Where are the electrons of No⁸⁴⁺?

No⁸⁴⁺ (argon-like nobelium) has 18 electrons and a fixed nucleus, with H = Σᵢ(−½∇ᵢ² − 102/rᵢ) + W (continuum, nonrelativistic, atomic units), where W sums 1/rᵢⱼ over 153 pairs. Let n count the electrons within R of the nucleus. Bound ⟨n⟩ in an exact ground state, of energy E, for R = 0.02, 0.083 and 0.19 bohr.

Bounds are rounded outwards (lower ones down, upper ones up). The gap and percentages come from the printed numbers.

The Hartree–Fock determinant [Ne] 3s² 3p⁶ ¹S gives E ≤ −23653. So for any number t, a lower bound L on H + tn gives, in the ground state, t⟨n⟩ ≥ L − E ≥ L + 23653. Smearing the 18 electrons to Gaussians of width s lowers their repulsion, and their difference from a screening charge (charges q shaped like exp(−r²/a²)) has a positive Coulomb energy. Dropping that square gives Onsager's inequality W ≥ Σᵢu(rᵢ) − D, with u(r) = maxₛ[Σq erf(r/√(a² + s²))/r − 1/(√(2π)s)] and D = ΣΣqq′/√(π(a² + a′²)). That leaves independent electrons, whose lowest levels we add up. At t = 0, (q, a) = (1.9, 0.015), (6.4, 0.042), (9.5, 0.12) gives D ≤ 1800.81 (the unrounded sum of self-energies near 96.0, 389, 300 and cross terms near 308, 168, 540). At a few radii, with one term for each Gaussian and the smeared electron's self-energy last, adding the terms as rounded:

r | best s | u(r) | screened charge 102 − ru
0.01 | 0.010 | 108 + 164 + 89 − 40 = 321 | 98.8
0.02 | 0.013 | 80 + 154 + 88 − 31 = 291 | 96.2
0.05 | 0.023 | 37.6 + 110.1 + 83.1 − 17.3 = 213.5 | 91.3
0.1 | 0.043 | 19.0 + 62.8 + 69.6 − 9.3 = 142.1 | 87.8
0.2 | 0.085 | 9.5 + 31.9 + 44.9 − 4.7 = 81.6 | 85.7

Lower bounds on the filled levels of −½∇² − 102/r + u are 1s² −4895.74, 2s² −1098.11, 2p⁶ −1079.78, 3s² −454.36, 3p⁶ −446.80, so E ≥ −22055.90 − 1800.81 ≥ −23857. That gap, 204 or 0.86% of the upper bound's size, gets divided by t, so t can't be small, while a large t distorts the atom.

The term tn is a barrier of radius R for t > 0, which bounds the count from below, and a well for t < 0, which bounds it from above. The screening is refitted each time. The table has the best t of a round series, and, if that gives information, a smaller and a larger one.

R | t | L | count
0.02 | 700 | −22467 | ≥ 1.6
0.02 | 1500 | −21018 | ≥ 1.7
0.02 | 3000 | −18719 | ≥ 1.6
0.02 | −700 | −25350 | ≤ 2.5
0.02 | −1500 | −27195 | ≤ 2.4
0.02 | −3000 | −31173 | ≤ 2.6
0.083 | 200 | −21887 | ≥ 8.8
0.083 | 500 | −19099 | ≥ 9.1
0.083 | 1000 | −16146 | ≥ 7.5
0.083 | −70 | −24566 | ≤ 13.1
0.083 | −150 | −25484 | ≤ 12.3
0.083 | −300 | −27395 | ≤ 12.5
0.19 | 70 | −22688 | ≥ 13.7
0.19 | 150 | −21417 | ≥ 14.9
0.19 | 300 | −19388 | ≥ 14.2
0.19 | −500 | −32634 | ≤ 17.97
0.19 | −1000 | −41601 | ≤ 17.95
0.19 | −2000 | −59571 | ≤ 17.96

For the barrier of height 1500 and radius 0.02, (q, a) = (1.7, 0.016), (8.1, 0.051), (8.2, 0.12) gives D ≤ 1804.25 and, per electron, the lower bounds 1s² −3816.80, 2p⁶ −1018.56, 2s² −1010.51, 3s² −430.97, 3d⁶ −430.83, so H + tn ≥ −19212.90 − 1804.25 ≥ −21018. Hence ⟨n⟩ ≥ (−21018 + 23653)/1500 ≥ 1.7.

For the well of depth 1500 and radius 0.02, (q, a) = (2, 0.014), (6.7, 0.039), (9.3, 0.12) gives D ≤ 1956.56 and, per electron, the lower bounds 1s² −6073.85, 2p⁶ −1169.02, 2s² −1156.25, 3p⁶ −471.13, 3s² −468.25, so H + tn ≥ −25237.60 − 1956.56 ≥ −27195. Hence ⟨n⟩ ≤ (−27195 + 23653)/(−1500) ≤ 2.4.

Taking the best rows, and that the count lies between 0 and 18:

R | subshells with ⟨r⟩ < R | determinant's count | certified count | enclosed charge 102 − ⟨n⟩
0.02 | 1s | 2.0 | 1.7 to 2.4 | 99.6 to 100.3
0.083 | 1s 2s 2p | 10.0 | 9.1 to 12.3 | 89.7 to 92.9
0.19 | 1s 2s 2p 3s 3p | 16.9 | 14.9 to 17.95 | 84.05 to 87.1

The intervals span 35%, 32% and 18% of the determinant's counts. On average at most 3.1 electrons lie beyond 0.19 bohr, and at least 0.05 do.